Is there a gap in a qutrit chain with the moves 01 ↔ 02 ↔ 22 and 10 ↔ 12?

Each site of an infinite chain has the states |0⟩, |1⟩, |2⟩, and H = Σhᵢ, where hᵢ acts on 2 consecutive sites as P₁ + P₂ + 2P₃, with orthogonal projectors on
P₁: |01⟩ + 2|02⟩ + 2|22⟩
P₂: |10⟩ − |12⟩
P₃: the span of |11⟩, |20⟩, |21⟩
Bound Δ, the infimum of the positive spectrum over all finite defects and domain walls between zero-energy states.

All bounds are rounded outwards (lower ones down, upper ones up). The percentage width comes from the printed bounds, as does the percentage after “at least”, which is rounded down.

Up to period 3, the repeating pattern on which no term acts is 0.

Upper bounds. H maps a finite defect in such patterns only to other shapes and positions of it, and any positive level among these is at least Δ (z is the Bloch phase per step, tried at ±1). A search of hundreds of defects for low levels gave this example:
- …000 1 000… reaches more than 1000 shapes. Keeping 3, 10, 40, 200, 1000 of them, always adding the narrowest neighbour (widths up to 2, 3, 4, 6, 7), and minimizing ⟨H²⟩/⟨H⟩, which ignores zero modes, gives Δ ≤ 0.972, 0.449030, 0.449024, 0.449023, 0.449023, the last at z = 1.

On 3 sites, h₁+h₂ splits the strings on which it acts into connected classes:
the 10 strings connected to 001: eigenvalues 0, 0.0274, 0.107, 0.665, 1.02, …
011 021 221: [[19,2,2], [2,22,4], [2,4,22]]/9, eigenvalues 2 (×2), 3
100 120: [[1,−1], [−1,5]]/2, characteristic polynomial x² − 3x + 1, eigenvalues (3 − √5)/2, (3 + √5)/2
101 102 121 122: [[11,4,−9,4], [4,17,0,−1], [−9,0,45,0], [4,−1,0,17]]/18, characteristic polynomial (x − 1)(18x³ − 72x² + 71x − 16), eigenvalues 0.322, 1, 1.05, 2.63
110 112 (and 1 more with this spectrum): [[5,−1], [−1,5]]/2, eigenvalues 2, 3
111 (and 1 more with this spectrum): 4
200: 2

A short certificate, checked exactly, is M = 0.87{h₁,h₂} + 0.13{h₂,h₃} + {h₁,h₃} + ΣᵢΣ_P aᵢ(P) g(P) Pᵢ ≥ 0, where h = Σg(P) P:
projector | g | a₁, a₂, a₃ | g − Σa
P₁ | 1 | −0.15, 0.4, 0.47 | 0.28
P₂ | 1 | 0.55, 0.15, 0.02 | 0.28
P₃ | 2 | 0.07, 1.4, 0.25 | 0.28
The anticommutators have total weight 1 at each distance up to 2, as in H², and farther terms commute and have products ≥ 0. So the translates of M add up to at most H² − 0.28H, and Δ ≥ 0.28.

Lower bounds. Let εₘ be the least nonzero level of m consecutive terms with open ends. Terms more than 1 apart commute, so their products are ≥ 0, and ‖h‖ ≤ 2. Squaring the block and adding its translates, as Knabe did, then gives Δ ≥ (mεₘ − 2)/(m − 1), which no length below makes positive. More flexibly, a semidefinite program makes Σᵢⱼhᵢhⱼ/(m − |i − j|) − γΣhᵢ/m + Y⊗1 − 1⊗Y ≥ 0 on the block, where Y acts on the excited states of m − 1 terms, within each class of strings that they connect. Over all translates Y cancels and only distant products are missing, so H² ≥ γH and Δ ≥ γ.
m | largest matrix | εₘ ≥ | in the class of | unknowns in Y | γ | seconds
2 | 10 | 0.0274 | 001 | 5 | fails (≈ −1.1) | 0.02
3 | 34 | 0.0286 | 0001 | 73 | 0.448952 | 0.08
4 | 106 | 0.0286 | 00001 | 714 | 0.449021 | 0.5
5 | 322 | 0.0286 | 000001 | – | not run | 0.1

What mattered at m = 4. Each version of that inequality is limited by a worst block state (uncertified), whose products at distance 0, 1, … add up to about the best γ, in units of its energy. With Y = 0 it has ≈0, 2, 64, 34% of its energy on successive terms, whereas Y forces equal shares.
version | % of its energy in the leading parts of h | products by distance | γ
Y = 0 | P₁: 66, P₃: 29, P₂: 5 | 1.291, −1.736, 0.097, 0.004 | none
no products beyond distance 1 | P₂: 56, P₃: 30, P₁: 14 | 1.302, −0.959 | 0.342
full | P₂: 60, P₃: 31, P₁: 9 | 1.313, −0.866, 0.002, ≈0 | 0.449021

So 0.449021 ≤ Δ ≤ 0.449023, a width of under 0.001% of the upper bound. The level ε₅ ≤ 0.0287, with ≈0, <1, 2, 66, 32% of its energy on successive terms, lies at least 93% below Δ: the ends put it inside the bulk gap.